The spinless Salpeter equation for two quarks of mass 5 GeV in the Cornell potential

In the continuum in three dimensions (ħ = c = 1, r in GeV⁻¹), H = 2√(p² + 25) + V(r), with V = −0.6/r + 0.15r. Bound the lowest level E for ℓ = 0, 1 and 3. Gaps are relative to the kinetic energy, without the rest mass.

Bounds are rounded outwards (lower ones down, upper ones up). Gaps and other percentages come from the printed numbers.

Two local substitutes for the root give lower bounds. One is Herbst's inequality, which in the sector ℓ is |p| ≥ C/r with C = 2Γ(ℓ/2 + 1)²/Γ(ℓ/2 + ½)². It's applied after √(p² + 25) ≥ s|p| + 5√(1 − s²) for any s in [0, 1]. The other uses that the square root is operator monotone: for any φ(r), 25 + p² ≥ M = 25 + φ′ + (2ℓ + 2)φ/r − φ², so H ≥ V + 2√M if M ≥ 0. From above, the root lies below each tangent (25 + p² + μ²)/(2μ), which gives a Schrödinger operator, and Ritz's method can take it exactly in momentum space. All bounds are proved in interval arithmetic. Brackets show the gap to the best bound on the other side.

For ℓ = 0, where the kinetic energy is about 0.735 (uncertified):
- With C = 2/π and s = 0.48, V + 0.96C/r ≥ 0.0818, with its minimum at r ≈ 0.27, and the mass adds about 8.7727, so E ≥ 8.854 (105%).
- φ = 0.5/r gives M = 0.25/r² + 25 and E ≥ 8.01 (220%), tightest at r ≈ 0.13.
- φ = 0.124/r + 1.72r/(0.02 + r) gives M = 0.108624/r² + 25 + 4.73344/(0.02 + r) − 1.72r/(0.02 + r)² − 2.9584r²/(0.02 + r)² and E ≥ 9.574 (7.2%), tightest at r ≈ 0.027 and 0.56.
- φ = 0.134/r + 1.606r/(0.02 + r) + 0.41r/√(4 + r²) gives M = 0.116044/r² + 25 + 4.387592/(0.02 + r) + 1.12012/√(4 + r²) − 1.606r/(0.02 + r)² − 2.579236r²/(0.02 + r)² − 1.31692r²/((0.02 + r)√(4 + r²)) − 0.1681r²/(4 + r²) − 0.41r²/(4 + r²)^(3/2) and E ≥ 9.599 (3.8%), tightest at r ≈ 0.88.
- The best φ solves a Klein–Gordon problem: a validated node count shows 25 + p² ≥ max(9.605 − V, 0)²/4, so E ≥ 9.605 (3.0%).
- The nonrelativistic tangent μ = 5 adds 10 to the level of p²/5 + V, at most −0.3117, so E ≤ 9.689 (11%).
- The tangent μ = 5.31 adds about 10.0181 to the level of p²/5.31 + V, at most −0.3468, so E ≤ 9.672 (9.1%).
- The radial function e^(−2r) has ⟨V⟩ = −87/80 ≈ −1.08750 and ⟨p²⟩ = 4, so Jensen's inequality would put its kinetic term below 10.7704. Its momentum density, ∝ p²/(p² + 4)⁴, gives about 10.72254, so E ≤ 9.636 (4.2%).
- Polynomials of 4, 6 and 8 terms times e^(−4r) give E ≤ 9.63366, 9.62781 and 9.62719 (1.4 s).
So 9.605 ≤ E ≤ 9.62719, a gap of 3.0%. The last Ritz step gained 2.8% of that.

For ℓ = 1, where the kinetic energy is about 0.344 (uncertified):
- With C = π/2 and s = 0.26, V + 0.52C/r ≥ 0.3606, with its minimum at r ≈ 1.2, and the mass adds about 9.6561, so E ≥ 10.016 (59%).
- φ = 1.5/r gives M = 2.25/r² + 25 and E ≥ 9.984 (68%), tightest at r ≈ 1.1.
- φ = 0.37/r + 2.34r/(2 + r) gives M = 0.9731/r² + 25 + 9.9684/(2 + r) − 2.34r/(2 + r)² − 5.4756r²/(2 + r)² and E ≥ 10.2121 (1.9%), tightest at r ≈ 2.2.
- φ = 0.2/r + 2.43r/(2 + r) + 0.79r e^(−2r) gives M = 0.56/r² + 25 + 11.178/(2 + r) − 2.43r/(2 + r)² − 5.9049r²/(2 + r)² + 3.634e^(−2r) − 1.58r e^(−2r) − 3.8394r²e^(−2r)/(2 + r) − 0.6241r²e^(−4r) and E ≥ 10.2160 (0.78%), tightest at r ≈ 2.0.
- The best φ gives E ≥ 10.21853 (0.045%).
- The nonrelativistic tangent μ = 5 adds 10 to the level of p²/5 + V, at most 0.228164, so E ≤ 10.22817 (2.8%).
- The tangent μ = 5.17 adds about 10.005590 to the level of p²/5.17 + V, at most 0.217079, so E ≤ 10.22267 (1.2%).
- The radial function r e^(−1.4r) has ⟨V⟩ = −213/1400 ≈ −0.152143 and ⟨p²⟩ = 1.96, so Jensen's inequality would put its kinetic term below 10.384604. Its momentum density, ∝ p⁴/(p² + 1.96)⁶, gives about 10.377034, so E ≤ 10.22490 (1.9%).
- Polynomials of 4, 6 and 8 terms times r e^(−3r) give E ≤ 10.223430, 10.218703 and 10.218685 (1.6 s).
So 10.21853 ≤ E ≤ 10.218685, a gap of 0.045%. The last Ritz step gained 12% of that.

For ℓ = 3, where the kinetic energy is about 0.352 (uncertified):
- With C = 9π/8 and s = 0.25, V + 0.5C/r ≥ 0.8368, with its minimum at r ≈ 2.8, and the mass adds about 9.6825, so E ≥ 10.519 (35%).
- φ = 4/r gives M = 12/r² + 25 and E ≥ 10.506 (39%), tightest at r ≈ 2.7.
- φ = 0.4/r + 0.51r e^(−0.1r) gives M = 2.64/r² + 25 + 4.182e^(−0.1r) − 0.051r e^(−0.1r) − 0.2601r²e^(−0.2r) and E ≥ 10.6401 (0.56%), tightest at r ≈ 2.0 and 3.7.
- φ = 0.228/r + 1.68r e^(−0.1r) − 4.9428r/√(25 + r²) gives M = 1.544016/r² + 25 + 14.35392e^(−0.1r) − 0.168r e^(−0.1r) − 2.8224r²e^(−0.2r) − 42.2312832/√(25 + r²) + 16.607808r²e^(−0.1r)/√(25 + r²) − 24.43127184r²/(25 + r²) + 4.9428r²/(25 + r²)^(3/2) and E ≥ 10.64137 (0.20%), tightest at r ≈ 1.9 and 3.8.
- The best φ gives E ≥ 10.642044 (0.0064%).
- The nonrelativistic tangent μ = 5 adds 10 to the level of p²/5 + V, at most 0.6497591, so E ≤ 10.649760 (2.2%).
- The tangent μ = 5.18 adds about 10.0062548 to the level of p²/5.18 + V, at most 0.6375325, so E ≤ 10.643788 (0.50%).
- The radial function r³ e^(−1.4r) has ⟨V⟩ = 381/1400 ≈ 0.2721429 and ⟨p²⟩ = 1.96, so Jensen's inequality would put its kinetic term below 10.3846040. Its momentum density, ∝ p⁸/(p² + 1.96)¹⁰, gives about 10.3809515, so E ≤ 10.653095 (3.1%).
- Polynomials of 4, 6 and 8 terms times r³ e^(−2r) give E ≤ 10.6423630, 10.6420729 and 10.6420666 (1.4 s).
So 10.642044 ≤ E ≤ 10.6420666, a gap of 0.0064%. The last Ritz step gained 28% of that.

The step from ℓ = 0 to ℓ = 1 is therefore between 0.591 and 0.614 GeV.